A lower bound worked in full for H₃SiAlH, (3e, 4o)

The model geometry is Cs, with these bond lengths in Å: Al–Si 2.48; Al–H1 1.61; Si–H2 1.50; Si–H3, Si–H4 1.50. Angles: H2–Si–Al 116°, H3–Si–Al 109°, H1–Al–Si 121°. Dihedrals: H3–Si–Al–H1 122°, H2–Si–Al–H1 0°. H is the Coulomb Hamiltonian of 3 electrons in the 4 natural orbitals of a ²A′ CASSCF/def2-SVP solution, with 14 inner orbitals (11 a′, 3 a″) kept full.

Orbitals (Cs labels; main atomic weights; outer means beyond the valence shells):
1 (a′): σ(Al–H1); H1 1s 56%, Al 3p 25%
2 (a′): on Al; Al 3p 65%, Al 3s 27%
3 (a′): σ*(Al–H1); H1 1s 39%, Al 3p 38%
4 (a″): outer

With E_pq = Σ_σ a†_pσ a_qσ, and leaving out the constant energy of the nuclei and inner orbitals, H = Σ h_pq E_pq + ½ Σ (pq|rs)(E_pq E_rs − δ_qr E_ps). The integrals below, rounded to whole millihartrees (mEh), define this finite model, whose lower bounds say nothing about the continuum. Those not related to them by permutation symmetry are zero.
h₁₁ = −1247, h₂₂ = −789, h₃₃ = −598, h₄₄ = −384, h₁₂ = −27, h₁₃ = 87, h₂₃ = 77
(11|11) = 529, (22|22) = 346, (33|33) = 522, (44|44) = 519, (11|22) = 257, (11|33) = 504, (11|44) = 503, (22|33) = 264, (22|44) = 263, (33|44) = 477
(12|12) = 21, (13|13) = 124, (14|14) = 96, (23|23) = 22, (24|24) = 8, (34|34) = 42
(11|12) = 47, (11|13) = −107, (11|23) = −58, (12|13) = −35, (12|22) = −22, (12|23) = −7, (12|33) = 47, (12|44) = 39, (13|22) = 15, (13|23) = 31, (13|33) = −126, (13|44) = −80, (14|24) = 8, (14|34) = −6, (22|23) = 6, (23|33) = −56, (23|44) = −51, (24|34) = −11

Enclose its lowest doublet energy E by a trial state and a certificate short enough to check.

Energy bounds are rounded outwards (lower ones down, upper ones up), and floors on eigenvalues and the certificate's constant are rounded down. Gaps come from the printed energies.

The determinant Φ with occupations |2100⟩ has E₀ = 2h₁₁ + h₂₂ + (11|11) + 2(11|22) − (12|12) = −2261. These orthogonal functions have its spin:
E₃₁²Φ/2, with coupling to Φ (13|13) = 124, lies −2h₁₁ + 2h₃₃ − (11|11) + (33|33) − 2(11|22) + 2(22|33) + (12|12) − (23|23) = 1304 above it
E₄₁²Φ/2, with coupling to Φ (14|14) = 96, lies −2h₁₁ + 2h₄₄ − (11|11) + (44|44) − 2(11|22) + 2(22|44) + (12|12) − (24|24) = 1741 above it
E₂₁E₃₁Φ, with coupling to Φ (12|13) = −35
E₃₁E₃₂Φ, with coupling to Φ (13|23) = 31
On Φ and these, H − E₀ has the lower triangle [0; 124, 1304; 96, 42, 1741; −35, 27, −11, 937; 31, −36, 0, 7, 1224]. The coefficients 1, −0.09, −0.05, 0.04, −0.03 give E ≤ −2261 − 19.0479/1.0131 ≤ −2279.80. Full CI, which is numerically exact, gives E ≤ −2279.975, so the correlation energy E₀ − E is 18.975 mEh.

On 3 electrons, H is a sum over pairs of K = (h + h′)/2 + v, where h and h′ act on the pair's two electrons and v is their repulsion. A doublet has on average 1.5 singlet and 1.5 triplet pairs. Each costs at least K's lowest eigenvalue for its spin (the D condition). The normalized pair 11 has 2×(−1247)/2 + 529 = −718.0, and 12 has (−1247 − 789)/2 + 257 ± 21. Here are K's blocks, as rounded lower triangles, each with a floor on its eigenvalues that was proved by exact elimination.
Singlet 11, 12, 13, 22, 23, 33, 44: [−718.0; 47.4, −740.0; −89.8, −54.5, −294.5; 21.0, −50.2, −9.9, −443.0; −49.5, 51.5, 64.5, 62.9, −407.5; 124.0, 43.8, −116.7, 22.0, −24.7, −76.0; 96.0, 11.3, −8.5, 8.0, −15.6, 42.0, 135.0] ≥ −806.2
Singlet 14, 24, 34: [−216.5; 33.5, −315.5; −42.5, −23.5, 28.0] ≥ −326.1
Triplet 12, 13, 23: [−782.0; 15.5, −542.5; −65.5, 2.5, −451.5] ≥ −795.5
Triplet 14, 24, 34: [−408.5; 17.5, −331.5; −30.5, −1.5, −56.0] ≥ −414.8
So E ≥ −1.5×806.2 − 1.5×795.5 ≥ −2402.6, a gap of 646% of the correlation energy.

Holes give the Q condition. The full shell has the Fock elements F₁₁ = −1247 + 529 + 2×257 − 21 + 2×504 − 124 + 2×503 − 96 = 1569, F₂₂ = −789 + 346 + 2×257 − 21 + 2×264 − 22 + 2×263 − 8 = 1074, F₃₃ = −598 + 522 + 2×504 − 124 + 2×264 − 22 + 2×477 − 42 = 2226, F₄₄ = −384 + 519 + 2×503 − 96 + 2×263 − 8 + 2×477 − 42 = 2475, F₁₂ = 131, F₁₃ = −263 and F₂₃ = −145, and the energy tr(h + F) = 4326. Its 5 holes have −F for h and the same repulsion, and form 4 singlet and 6 triplet pairs.
Singlet 11, 12, 13, 22, 23, 33, 44: [−255.5; 20.2, −382.8; −58.3, −56.8, −320.8; 21.0, −77.4, −9.9, −191.0; −49.5, 73.8, 45.3, 59.8, −539.0; 124.0, 43.8, −85.2, 22.0, −27.9, −591.0; 96.0, 11.3, −8.5, 8.0, −15.6, 42.0, −718.5] ≥ −740.8
Singlet 14, 24, 34: [−412.0; 14.3, −616.3; −20.3, −25.8, −656.3] ≥ −669.6
Triplet 12, 13, 23: [−424.8; 13.3, −568.8; −87.8, −16.8, −583.0] ≥ −624.0
Triplet 14, 24, 34: [−604.0; −1.8, −632.3; −8.3, −3.8, −740.3] ≥ −741.0
So E ≥ 4326 − 4×740.8 − 6×741.0 = −3083.2, a gap of 4233%.

Subtracting squares first does better. Let γ_pq = ⟨E_pq⟩ and Γ_pq,rs = Σ_στ ⟨a†_pσ a†_qτ a_sτ a_rσ⟩ = Γ_qp,sr = Γ_rs,pq in a real state, so that ⟨H⟩ = Σ h_pq γ_pq + ½ Σ (pr|qs) Γ_pq,rs. ‖B‖² is ⟨B†B⟩ summed over any spin components, P†_pq = a†_p↑a†_q↓ + a†_q↑a†_p↓ (one term if p = q), and σ_pq = a†_p σ a_q with Pauli's matrices.
s₁ = ‖P†₁₁ + 0.41P†₁₂ + 0.12P†₃₃ − 0.05P†₂₃‖² = 1.3556 − 1.1681γ₁₁ − 0.1706γ₂₂ − 0.0169γ₃₃ − 0.82γ₁₂ + 0.041γ₁₃ + 0.012γ₂₃ + 0.5Γ₁₁,₁₁ + 0.1681Γ₁₂,₁₂ + 0.1681Γ₁₂,₂₁ + 0.0025Γ₂₃,₂₃ + 0.0025Γ₂₃,₃₂ + 0.0072Γ₃₃,₃₃ + 0.82Γ₁₁,₁₂ − 0.1Γ₁₁,₂₃ + 0.12Γ₁₁,₃₃ − 0.041Γ₁₂,₂₃ − 0.041Γ₁₂,₃₂ + 0.0984Γ₁₂,₃₃ − 0.012Γ₂₃,₃₃
s₂ = ‖σ₁₁ + 0.87σ₁₃ − 0.08σ₃₁ + 0.04σ₂₁‖² = 3.024γ₁₁ + 2.2707γ₃₃ + 5.22γ₁₃ − 3Γ₁₁,₁₁ − 0.0032Γ₁₂,₁₂ − 0.0016Γ₁₂,₂₁ − 1.5266Γ₁₃,₁₃ − 0.7633Γ₁₃,₃₁ − 0.24Γ₁₁,₁₂ − 4.74Γ₁₁,₁₃ − 0.2088Γ₁₁,₂₃ + 0.4176Γ₁₁,₃₃ + 0.0128Γ₁₂,₁₃ + 0.0064Γ₁₂,₃₁
s₃ = ‖P†₁₁ + 0.09P†₃₃ + 0.06P†₄₄ − 0.04P†₂₃‖² = 1.0149 − γ₁₁ − 0.0016γ₂₂ − 0.0097γ₃₃ − 0.0036γ₄₄ + 0.0072γ₂₃ + 0.5Γ₁₁,₁₁ + 0.0016Γ₂₃,₂₃ + 0.0016Γ₂₃,₃₂ + 0.00405Γ₃₃,₃₃ + 0.0018Γ₄₄,₄₄ − 0.08Γ₁₁,₂₃ + 0.09Γ₁₁,₃₃ + 0.06Γ₁₁,₄₄ − 0.0072Γ₂₃,₃₃ − 0.0048Γ₂₃,₄₄ + 0.0054Γ₃₃,₄₄
s₄ = ‖P†₂₂ + 0.35P†₁₁‖² = 1.1225 − 0.1225γ₁₁ − γ₂₂ + 0.06125Γ₁₁,₁₁ + 0.5Γ₂₂,₂₂ + 0.35Γ₁₁,₂₂
s₅ = ‖σ₃₃ − 0.38σ₂₃ − 0.35σ₁₁ + 0.01σ₃₁‖² = 0.3678γ₁₁ + 3.4332γ₃₃ + 0.06γ₁₃ − 0.3675Γ₁₁,₁₁ + 0.6998Γ₁₃,₁₃ + 1.3999Γ₁₃,₃₁ − 0.2888Γ₂₃,₂₃ − 0.1444Γ₂₃,₃₂ − 3Γ₃₃,₃₃ + 0.021Γ₁₁,₁₃ − 0.266Γ₁₂,₁₃ − 0.532Γ₁₂,₃₁ + 0.0228Γ₁₂,₃₃ − 0.06Γ₁₃,₃₃ + 2.28Γ₂₃,₃₃
s₆ = ‖P†₂₂ − 0.38P†₁₂ + 0.36P†₁₃‖² = 1.548 − 0.274γ₁₁ − 1.1444γ₂₂ − 0.1296γ₃₃ + 0.76γ₁₂ + 0.2736γ₂₃ + 0.1444Γ₁₂,₁₂ + 0.1444Γ₁₂,₂₁ + 0.1296Γ₁₃,₁₃ + 0.1296Γ₁₃,₃₁ + 0.5Γ₂₂,₂₂ − 0.2736Γ₁₂,₁₃ − 0.76Γ₁₂,₂₂ − 0.2736Γ₁₂,₃₁ + 0.72Γ₁₃,₂₂
s₇ = ‖σ₁₄ − 0.06σ₄₁‖² = 0.0108γ₁₁ + 3γ₄₄ − 2.0072Γ₁₄,₁₄ − 1.0036Γ₁₄,₄₁ + 0.36Γ₁₁,₄₄

In ⟨H⟩ − 95s₁ − 48.9s₂ − 422s₃ − 48.8s₄ − 55s₅ − 88.5s₆ − 164.8s₇, these coefficients change:
constant: −1.3556×95 − 1.0149×422 − 1.1225×48.8 − 1.548×88.5 ≥ −748.85
γ₁₁: −1247 + 1.1681×95 − 3.024×48.9 + 422 + 0.1225×48.8 − 0.3678×55 + 0.274×88.5 − 0.0108×164.8 ≈ −853.69
γ₂₂: −789 + 0.1706×95 + 0.0016×422 + 48.8 + 1.1444×88.5 ≈ −622.04
γ₃₃: −598 + 0.0169×95 − 2.2707×48.9 + 0.0097×422 − 3.4332×55 + 0.1296×88.5 ≈ −880.69
γ₄₄: −384 + 0.0036×422 − 3×164.8 ≈ −876.88
γ₁₂: −54 + 0.82×95 − 0.76×88.5 = −43.36
γ₁₃: 174 − 0.041×95 − 5.22×48.9 − 0.06×55 ≈ −88.45
γ₂₃: 154 − 0.012×95 − 0.0072×422 − 0.2736×88.5 ≈ 125.61
Γ₁₁,₁₁: 264.5 − 0.5×95 + 3×48.9 − 0.5×422 − 0.06125×48.8 + 0.3675×55 ≈ 169.92
Γ₁₂,₁₂: 257 − 0.1681×95 + 0.0032×48.9 − 0.1444×88.5 ≈ 228.41
Γ₁₂,₂₁: 21 − 0.1681×95 + 0.0016×48.9 − 0.1444×88.5 ≈ −7.67
Γ₁₃,₁₃: 504 + 1.5266×48.9 − 0.6998×55 − 0.1296×88.5 ≈ 528.69
Γ₁₃,₃₁: 124 + 0.7633×48.9 − 1.3999×55 − 0.1296×88.5 ≈ 72.86
Γ₁₄,₁₄: 503 + 2.0072×164.8 ≈ 833.79
Γ₁₄,₄₁: 96 + 1.0036×164.8 ≈ 261.39
Γ₂₂,₂₂: 173 − 0.5×48.8 − 0.5×88.5 = 104.35
Γ₂₃,₂₃: 264 − 0.0025×95 − 0.0016×422 + 0.2888×55 ≈ 278.97
Γ₂₃,₃₂: 22 − 0.0025×95 − 0.0016×422 + 0.1444×55 ≈ 29.03
Γ₃₃,₃₃: 261 − 0.0072×95 − 0.00405×422 + 3×55 ≈ 423.61
Γ₄₄,₄₄: 259.5 − 0.0018×422 ≈ 258.74
Γ₁₁,₁₂: 94 − 0.82×95 + 0.24×48.9 ≈ 27.84
Γ₁₁,₁₃: −214 + 4.74×48.9 − 0.021×55 ≈ 16.63
Γ₁₁,₂₂: 21 − 0.35×48.8 = 3.92
Γ₁₁,₂₃: −70 + 0.1×95 + 0.2088×48.9 + 0.08×422 ≈ −16.53
Γ₁₁,₃₃: 124 − 0.12×95 − 0.4176×48.9 − 0.09×422 ≈ 54.2
Γ₁₁,₄₄: 96 − 0.06×422 − 0.36×164.8 ≈ 11.35
Γ₁₂,₁₃: −116 − 0.0128×48.9 + 0.266×55 + 0.2736×88.5 ≈ −77.78
Γ₁₂,₂₂: −44 + 0.76×88.5 = 23.26
Γ₁₂,₂₃: −14 + 0.041×95 ≈ −10.11
Γ₁₂,₃₁: −70 − 0.0064×48.9 + 0.532×55 + 0.2736×88.5 ≈ −16.84
Γ₁₂,₃₂: 30 + 0.041×95 ≈ 33.9
Γ₁₂,₃₃: 62 − 0.0984×95 − 0.0228×55 ≈ 51.4
Γ₁₃,₂₂: −14 − 0.72×88.5 = −77.72
Γ₁₃,₃₃: −252 + 0.06×55 = −248.7
Γ₂₃,₃₃: −112 + 0.012×95 + 0.0072×422 − 2.28×55 ≈ −233.22
Γ₂₃,₄₄: −22 + 0.0048×422 ≈ −19.97
Γ₃₃,₄₄: 42 − 0.0054×422 ≈ 39.72
Sharing each, unrounded, among its equal moments gives new integrals, and a new K.
Singlet 11, 12, 13, 22, 23, 33, 44: [−513.84; 4.35, −517.13; −19.51, −15.91, −265.64; 3.92, 1.12, −54.96, −413.34; −11.69, −10.22, 67.16, 52.89, −443.37; 54.20, 36.34, −207.13, 22.00, −120.50, −33.48; 11.35, 11.31, −8.49, 8.00, −14.12, 39.72, −359.40] ≥ −520.32
Singlet 14, 24, 34: [229.90; 36.16, −478.46; −108.11, −30.60, −359.79] ≥ −486.04
Triplet 12, 13, 23: [−501.78; 0.93, −411.36; 0.11, 5.16, −501.42] ≥ −501.83
Triplet 14, 24, 34: [−292.89; 20.16, −494.46; −96.11, −8.60, −443.79] ≥ −496.57
So E ≥ −748.85 − 1.5×520.32 − 1.5×501.83 ≥ −2282.08, a gap of 11%, and with the short trial state −2282.08 ≤ E ≤ −2279.80.

What each square buys, with the weights optimized afresh each time:
square | E ≥ with those up to it | E ≥ with all but it
s₁ | −2349.4 | −2287.2
s₂ | −2334.8 | −2339.7
s₃ | −2292.5 | −2311.5
s₄ | −2290.0 | −2288.5
s₅ | −2287.2 | −2287.5
s₆ | −2284.7 | −2284.8
s₇ | −2282.0 | −2284.7

A semidefinite program over all squares of aa, a†a† and a†a (DQG) certifies −2280.115 (a gap of 0.74%, in 0.02 s). Adding T1 and T2′, the sums of two squares of cubic operators whose three-electron terms cancel, gives −2279.976 (exact but for rounding).